A one-dimensional cluster ABC with contact forces

The real line holds one particle A of mass 1, one particle B of mass 1 and one particle C of mass 1. H = Σpᵢ²/2mᵢ + Σgᵢⱼδ(xᵢ − xⱼ) over three pairs (ħ = 1), where g(AB) = 0, g(AC) = −3 and g(BC) = −1. Is ABC stable, and where is the bottom E of its spectrum?

Decimal bounds, including those on the margin of stability, are rounded outwards (lower ones down, upper ones up). Percentages come from the printed bounds.

A pair of reduced mass μ has the cusp exp(−κ|x|), with κ = −μg: κ(AB) = 0 × 1/2 = 0, κ(AC) = 3 × 1/2 = 3/2 and κ(BC) = 1 × 1/2 = 1/2. So AC is bound at −½ × 3/2 × 3 = −9/4 and BC is bound at −½ × 1/2 × 1 = −1/4.

Hall–Post: the internal kinetic energy is the sum of the pairs' relative ones with weights (mᵢ + mⱼ)/3, and each weight divides that pair's energy. That gives E ≥ −(9/4)/(2/3) − (1/4)/(2/3) = −15/4 = −3.7500.

Barta: E is at least the least Hψ/ψ of any positive ψ. The product ψ of the three cusps cancels every δ, and decays in each gap at the rate a = Σκ of the pairs spanning it. With vᵢ = −∂ᵢ ln ψ/mᵢ, the three orderings up to reflection have
ordering | a | v | Hψ/ψ = −Σ½mv² | probability
ABC | 3/2, 2 | −3/2, −1/2, 2 | −9/8 − 1/8 − 2 = −13/4 | 1/8
ACB | 3/2, 1/2 | −3/2, 1, 1/2 | −9/8 − 1/2 − 1/8 = −7/4 | 1/2
BAC | 1/2, 2 | −1/2, −3/2, 2 | −1/8 − 9/8 − 2 = −13/4 | 3/8
The least value, in ABC and BAC, proves E ≥ −13/4 = −3.2500. The probabilities go as 1/Πa, and averaging gives E ≤ −5/2 = −2.5000.

The v need not be a gradient. Squaring ∂ᵢ + mᵢvᵢ proves E ≥ −max Σ½mv² whenever the separation speeds of two neighbours, before and after their exchange, add up to at least −2g: 0 for AB, 6 for AC and 2 for BC. The optimum rounds to this, with v reversed and negated in mirror images.
ordering | v | Σ½mv²
ABC | −1.27, −0.52, 1.8 | 2.56165
ACB | −1.85, 1.08, 0.76 | 2.58325
BAC | −0.52, −1.27, 1.8 | 2.56165
In BAC, for instance, BA has −0.75 + 0.75 = 0 with ABC and AC has 3.07 + 2.93 = 6 with BCA. Hence E ≥ −2.58325.

For an upper bound, let the rate in a gap depend freely on the two groups that it separates: a = 1.7 for A–BC, 0.61 for B–AC and 1.9 for C–AB.
ordering | probability | v | Σ½mv² | contacts Σga
ABC | 0.1449 | −1.7, −0.2, 1.9 | 3.270 | −1.9
ACB | 0.4513 | −1.7, 1.09, 0.61 | 2.225 | −5.1 − 0.61 = −5.71
BAC | 0.4038 | −0.61, −1.29, 1.9 | 2.823 | −5.7
The unrounded entries give E ≤ −2.5359, and sums of 3, 8 and 24 such functions give −2.5427, −2.5475 and −2.5484 (0.62 s).

Against E ≤ −2.5484, relative gaps are 47% for Hall–Post, 28% for Barta and 0.87% for the unrounded v, whose bound is −2.5705 (9 ms). Uncertified, the optimum's multipliers (and the trial state) give probability 0.409 (0.438) to ACB, 0.419 (0.407) to BAC and 0.172 (0.155) to ABC, while ⟨δ⟩ is 0.44 (0.47) for AB, 1.51 (1.51) for AC and 0.62 (0.57) for BC.

Thresholds are −9/4 for B + AC, −1/4 for A + BC and 0 for C + AB. So ABC is stable, by at least 0.2984 and at most 0.3205, against B + AC.